Choosing moments to bound the energy of a seven-site cluster with 11 bonds in the attractive Hubbard model

The seven sites have one orbital each, and the 11 bonds are 1–2–3–4–5, 1–6, 1–7, 2–4, 2–5, 2–6, 2–7 and 3–5. The Hamiltonian is H = −t Σ hᵢⱼ + U Σ nᵢ↑nᵢ↓, where hᵢⱼ = Σσ (c†ᵢσ cⱼσ + h.c.) hops along a bond. Here t = 1 and U = −2, so energies are in units of t.

E₀ is the lowest energy of this finite lattice model with nine electrons. Which of 10 families of constraints raise a lower bound on it most cheaply?

Bounds are rounded outwards (lower ones down, upper ones up). Unless stated otherwise, gaps and percentages come from the printed numbers.

The one-electron levels are −3.472, −1.679, 0, 1 (twice), 1.291 and 1.860, so nine free electrons leave an open shell, with three in the two orbitals at 1, at a total of −7.30. With the interaction, the best determinant found gives E₀ ≤ −13.5472, and a Lanczos vector of spin 1/2 over 735 determinants gives E₀ ≤ −13.7357. Their difference, 0.1885, serves as the correlation energy.

A ground state chosen with total Sᶻ = ½ makes the matrix ⟨A†B⟩ positive semidefinite for A, B in any list of operators, and has ⟨A†(Σnᵢ − 9)⟩ = ⟨A†(Sᶻ − ½)⟩ = 0, so the least ⟨H⟩ under these conditions is a lower bound. The first list has 1, cᵢσ, nᵢ, nᵢ↑nᵢ↓, cᵢ↑cᵢ↓, the spins Sᵢ and their adjoints. Averaging over the 12 permutations of the sites that preserve H leaves 110 unknown moments, and the bound is −15.3022, which up to rounding is the free value plus U for four pairs. No state has the optimal moments found. They make site 2 empty, single and double with probabilities p₀ = 0.661, p₁ = 0.000 and p₂ = 0.339, for which Cauchy–Schwarz limits √(⟨h₁₂⟩² + ⟨h₂₃⟩² + ⟨h₂₄⟩² + ⟨h₂₅⟩² + ⟨h₂₆⟩² + ⟨h₂₇⟩²) to √(8p₁)(√p₀ + √p₂) = 0.00, yet they have √(0.958² + 0.709² + 0.709² + 0.709² + 0.761² + 0.761²) = 1.89.

At site 1 the equations of motion are
  [c₁↑, H] = −c₂↑ − c₆↑ − c₇↑ − 2n₁↓c₁↑,
  [n₁↓c₁↑, H] = −2n₁↓c₁↑ − (n₁↓c₂↑ − S⁻₁c₂↓ + c†₂↓c₁↑c₁↓) − (n₁↓c₆↑ − S⁻₁c₆↓ + c†₆↓c₁↑c₁↓) − (n₁↓c₇↑ − S⁻₁c₇↓ + c†₇↓c₁↑c₁↓).
They suggest some of these 10 candidates, each taken together with adjoints, spin-rotated images and i ↔ j:
- Hubbard operators: nᵢ↓cᵢ↑ on the 7 sites
- bond hops: c†ᵢσ cⱼσ′ on the 11 bonds
- charge-dressed electrons: nᵢcⱼ↑ on the 11 bonds
- pair-dressed holes: c†ⱼ↓cᵢ↑cᵢ↓ on the 11 bonds
- spin-3/2 operators: S⁺ᵢcⱼ↓ on the 11 bonds
- assisted hops: Σσ (nᵢ,−σ − ½)c†ᵢσ cⱼσ on the 11 bonds
- distant charge dressings: nᵢcₖ↑ on the 10 pairs i, k two bonds apart
- distant hops: c†ᵢσ cₖσ′ on the 10 pairs i, k two bonds apart
- three-site operators: the spin-½ parts of c†cc, one factor per site, on the 17 connected triples
- three-site density matrices: ρ ⪰ 0 on the 17 connected triples

Each round tries every candidate left. The table gives the share of the remaining gap that it closes, and in brackets the moments that it adds. Of those that close at least 2% and a third of the round's largest share, the best per added moment is kept. A row ends when its family is kept. We stop after six rounds. Figures for sets whose bounds aren't printed use unrounded values.

candidate | round 1 | round 2 | round 3 | round 4 | round 5 | round 6
Hubbard operators | 68% (44)
bond hops | 81% (212) | 59% (194) | 43% (150) | 24% (134) | 14% (110) | 10% (50)
charge-dressed electrons | 18% (169) | 55% (173)
pair-dressed holes | 0% (146) | 29% (180) | 64% (214)
spin-3/2 operators | 1% (261) | 9% (279) | 16% (339) | 15% (403) | 16% (468) | 39% (265)
assisted hops | 33% (219) | 4% (188) | 0.4% (166) | 0% (140) | 0% (136) | 0.4% (40)
distant charge dressings | 0% (97) | 8% (109) | 18% (127) | 26% (174)
distant hops | 20% (130) | 5% (120) | 6% (96) | 9% (96) | 0.4% (74) | 0% (60)
three-site operators | 15% (905) | 18% (1069) | 57% (1218) | 65% (1130) | 63% (1187) | 72% (1021)
three-site density matrices | 71% (869) | 77% (825) | 75% (700) | 74% (590) | 68% (572)

round | added | moments | largest block | seconds for the kept set | E₀ ≥ | gap/correlation energy
1 | Hubbard operators | 154 | 14 | 0.06 | −14.2438 | 270%
2 | charge-dressed electrons | 327 | 22 | 0.1 | −13.9643 | 121%
3 | pair-dressed holes | 541 | 35 | 0.5 | −13.8174 | 43%
4 | distant charge dressings | 715 | 40 | 1.4 | −13.7958 | 32%
5 | three-site density matrices | 1287 | 40 | 3.3 | −13.7549 | 10%
6 | spin-3/2 operators | 1552 | 53 | 5.5 | −13.7475 | 6.3%

The pair-dressed holes work together with the Hubbard operators: they raise the bound by under 0.001 in round 1, but by 0.145 in round 2. Once the Hubbard operators are in, the gain from bond hops falls from 1.268 to 0.300. Leaving one family out of the final set multiplies its gap by 4.0 (Hubbard operators), 3.8 (charge-dressed electrons), 3.4 (pair-dressed holes), 1.11 (distant charge dressings), 4.3 (three-site density matrices) and 1.63 (spin-3/2 operators).

Here are some uncertified moments of the optima found, beside the symmetry-averaged trial state's. Spin correlations are left out where the energy needn't fix them yet.

moment | round 1 | round 2 | round 6 | trial state
⟨n₁⟩ | 1.217 | 1.107 | 0.837 | 0.660
⟨n₂⟩ | 0.642 | 0.643 | 0.653 | 0.647
⟨n₃⟩ | 1.342 | 1.397 | 1.494 | 1.566
⟨n₆⟩ | 1.558 | 1.530 | 1.514 | 1.498
⟨n₁↑n₁↓⟩ | 0.422 | 0.336 | 0.226 | 0.154
⟨n₂↑n₂↓⟩ | 0.149 | 0.140 | 0.135 | 0.129
⟨n₃↑n₃↓⟩ | 0.594 | 0.610 | 0.602 | 0.622
⟨n₆↑n₆↓⟩ | 0.669 | 0.642 | 0.620 | 0.612
⟨h₁₂⟩ | 0.707 | 0.767 | 0.744 | 0.813
⟨h₁₆⟩ | 0.693 | 0.764 | 0.966 | 1.081
⟨h₂₃⟩ | 0.688 | 0.679 | 0.650 | 0.645
⟨h₂₆⟩ | 0.776 | 0.751 | 0.774 | 0.755
⟨h₃₄⟩ | 0.385 | 0.318 | 0.253 | 0.191
⟨S₁·S₂⟩ | – | – | −0.046 | −0.055
⟨S₁·S₆⟩ | – | – | −0.071 | −0.093
⟨S₂·S₃⟩ | – | – | −0.032 | −0.031
⟨S₂·S₆⟩ | – | – | −0.049 | −0.049
⟨S₃·S₄⟩ | – | – | −0.001 | 0.009

With the multipliers checked in interval arithmetic, the families kept give −13.7475 ≤ E₀ ≤ −13.7357. For other values of U, here is the bracket with the first list and Hubbard operators, and the share of it that one more family closes.

U | −8 | 1 | 2 | 4 | 8 | 16
E₀ ≤ | −35.993 | −4.549 | −2.215 | 2.195 | 10.554 | 26.786
E₀ ≥ | −37.191 | −4.706 | −2.577 | 1.548 | 9.633 | 25.674
bond hops | 37% | 51% | 57% | 55% | 50% | 45%
charge-dressed electrons | 46% | 34% | 44% | 49% | 55% | 59%
pair-dressed holes | 21% | 17% | 14% | 8% | 4% | 2%
spin-3/2 operators | 14% | 0.1% | 0.5% | 1% | 1% | 1%
assisted hops | 7% | 14% | 28% | 37% | 46% | 51%
distant charge dressings | 6% | 12% | 9% | 5% | 4% | 4%
distant hops | 0.1% | 0% | 0% | 0% | 0.2% | 0.3%
three-site operators | 10% | 34% | 32% | 23% | 19% | 16%
three-site density matrices | 72% | 70% | 77% | 80% | 78% | 71%